Which solvable potential comes closest to a three-quarter-power potential for strangeonium?

In the continuum in three dimensions, H = −2∇² + V(r), in GeV and GeV⁻¹, for two quarks of mass 0.5, with V(r) = −0.6/r^(3/4) + 0.3r^(3/4). With n radial nodes, bound the levels (n = 1, ℓ = 2), (n = 2, ℓ = 1), (n = 0, ℓ = 6) and (n = 2, ℓ = 3) by pointwise comparison with solvable potentials. Errors, in brackets, are relative to the kinetic energy.

Bounds are rounded outwards (lower ones down, upper ones up). Errors and the gap come from the printed numbers.

Let U be V plus the centrifugal term. If U − W ≥ c everywhere, min–max puts each level above c plus W's level, and U − W ≤ c puts it below. Each c is proved in interval arithmetic, for rounded parameters. Only some of the forms tried are listed. On each side the last is the best, leaving aside any that barely improves on a simpler one. Errors are measured from the middle of the node count's interval.

For n = 1, ℓ = 2, U = −0.6/r^(3/4) + 0.3r^(3/4) + 12/r², and a validated node count gives 2.0541 < E < 2.0542, with a kinetic energy near 0.632.
- The Coulomb form, W = 2[s(s − 1)/r² − b/r], has the level 2[−b²/(2n + 2s)²]. With s = 3 and b = 4.21: W = 12/r² − 8.42/r and U − W ≥ 2.3498, tightest at r ≈ 7.5. Adding 2[−(4.21/8)²] ≈ −0.5539 gives E ≥ 1.795 (41%).
- The Pöschl–Teller form, W = 2[α²s(s − 1)/sinh²(αr) − α²b(b + 1) sech²(αr)], has the level 2[−α²(b − s − 2n)²] if b > s + 2n. With α = 0.08, s = 2.68 and b = 12.8: W = 0.05763072/sinh²(0.08r) − 2.260992 sech²(0.08r) and U − W ≥ 2.8859, tightest at r ≈ 3.9 and 12. Adding 2[−(0.08·8.12)²] ≈ −0.8440 gives E ≥ 2.041 (2.1%).
- From below, the search found no gain from moving s away from 3 in the Coulomb form.
- The oscillator form, W = 2[s(s − 1)/r² + b²r²], has the level 2[b(4n + 2s + 1)]. With s = 3 and b = 0.0593: W = 12/r² + 0.00703298r² and U − W ≤ 0.8781, tightest at r ≈ 9.7. Adding 2[0.0593·11] ≈ 1.3046 gives E ≤ 2.183 (20%).
- The trigonometric Rosen–Morse form, W = 2[s(s − 1)α²/sin²(αr) − bα cot(αr)], has the level 2[−b²/(2n + 2s)² + α²(n + s)²] inside a wall at π/α. With α = 0.12, s = 4.02 and b = 4.24: W = 0.34964352/sin²(0.12r) − 1.0176 cot(0.12r) and U − W ≤ 1.7027, tightest at r ≈ 4.2 and 12. Adding 2[0.6024² − (4.24/10.04)²] ≈ 0.3691 gives E ≤ 2.072 (2.8%).
- From above, the search found no gain from moving s away from 3 in the oscillator form.
The gap is 4.9%. This is how far the two best curves lie from U:
r | 2.8 | 4.4 | 10 | 13 | 15
probability inside r | 2% | 15% | 50% | 89% | 98%
Pöschl–Teller, below | 0.0386 | 0.0039 | 0.0054 | 0.0066 | 0.0397
trigonometric Rosen–Morse, above | 0.1024 | 0.0017 | 0.0092 | 0.0041 | 0.0476

For n = 2, ℓ = 1, U = −0.6/r^(3/4) + 0.3r^(3/4) + 4/r², and a validated node count gives 2.2242 < E < 2.2243, with a kinetic energy near 0.679.
- Coulomb, with s = 2 and b = 4.22: W = 4/r² − 8.44/r and U − W ≥ 2.3525, tightest at r ≈ 7.5. Adding 2[−(4.22/8)²] ≈ −0.55651 gives E ≥ 1.795 (63%).
- Pöschl–Teller, with α = 0.084, s = 1.72 and b = 12.6: W = 0.0174763008/sinh²(0.084r) − 2.41823232 sech²(0.084r) and U − W ≥ 2.8586, tightest at r ≈ 2.6 and 13. Adding 2[−(0.084·6.88)²] ≈ −0.6680 gives E ≥ 2.190 (5.0%).
- Oscillator, with s = 2 and b = 0.0551: W = 4/r² + 0.00607202r² and U − W ≤ 0.9784, tightest at r ≈ 11. Adding 2[0.0551·13] ≈ 1.4326 gives E ≤ 2.411 (28%).
- Trigonometric Rosen–Morse, with α = 0.13, s = 2.94 and b = 3.41: W = 0.19278168/sin²(0.13r) − 0.8866 cot(0.13r) and U − W ≤ 1.6891, tightest at r ≈ 2.9 and 13. Adding 2[0.6422² − (3.41/9.88)²] ≈ 0.5866 gives E ≤ 2.276 (7.6%).

For n = 0, ℓ = 6, U = −0.6/r^(3/4) + 0.3r^(3/4) + 84/r², and a validated node count gives 2.58528 < E < 2.58529, with a kinetic energy near 0.757.
- Coulomb, with s = 7 and b = 8.55: W = 84/r² − 17.1/r and U − W ≥ 3.2643, tightest at r ≈ 12. Adding 2[−(8.55/14)²] ≈ −0.7459 gives E ≥ 2.518 (8.9%).
- Pöschl–Teller, with α = 0.05, s = 6.4 and b = 23.4: W = 0.1728/sinh²(0.05r) − 2.8548 sech²(0.05r) and U − W ≥ 4.02865, tightest at r ≈ 14. Adding 2[−(0.05·17)²] ≈ −1.44500 gives E ≥ 2.5836 (0.22%).
- Oscillator, with s = 7 and b = 0.0506: W = 84/r² + 0.00512072r² and U − W ≤ 1.1044, tightest at r ≈ 12. Adding 2[0.0506·15] ≈ 1.5180 gives E ≤ 2.623 (5.0%).
- Trigonometric Rosen–Morse, with α = 0.078, s = 8.73 and b = 9.31: W = 0.8211319272/sin²(0.078r) − 1.45236 cot(0.078r) and U − W ≤ 2.22862, tightest at r ≈ 9.3 and 14. Adding 2[0.68094² − (9.31/17.46)²] ≈ 0.35871 gives E ≤ 2.5874 (0.28%).

For n = 2, ℓ = 3, U = −0.6/r^(3/4) + 0.3r^(3/4) + 24/r², and a validated node count gives 2.6569 < E < 2.6570, with a kinetic energy near 0.782.
- Coulomb, with s = 4 and b = 7.04: W = 24/r² − 14.08/r and U − W ≥ 2.9874, tightest at r ≈ 10. Adding 2[−(7.04/12)²] ≈ −0.6884 gives E ≥ 2.299 (46%).
- Pöschl–Teller, with α = 0.059, s = 3.57 and b = 19.6: W = 0.0638756538/sinh²(0.059r) − 2.81097712 sech²(0.059r) and U − W ≥ 3.6487, tightest at r ≈ 5.0 and 16. Adding 2[−(0.059·12.03)²] ≈ −1.0075 gives E ≥ 2.641 (2.0%).
- Oscillator, with s = 4 and b = 0.0478: W = 24/r² + 0.00456968r² and U − W ≤ 1.195, tightest at r ≈ 13. Adding 2[0.0478·17] ≈ 1.6252 gives E ≤ 2.821 (21%).
- Trigonometric Rosen–Morse, with α = 0.092, s = 5.46 and b = 6.54: W = 0.4122238848/sin²(0.092r) − 1.20336 cot(0.092r) and U − W ≤ 2.1219, tightest at r ≈ 5.2 and 16. Adding 2[0.68632² − (6.54/14.92)²] ≈ 0.5578 gives E ≤ 2.680 (2.9%).

By these comparisons, the step from (n = 1, ℓ = 2) up to (n = 2, ℓ = 1) is between 0.11 and 0.24, which proves their order.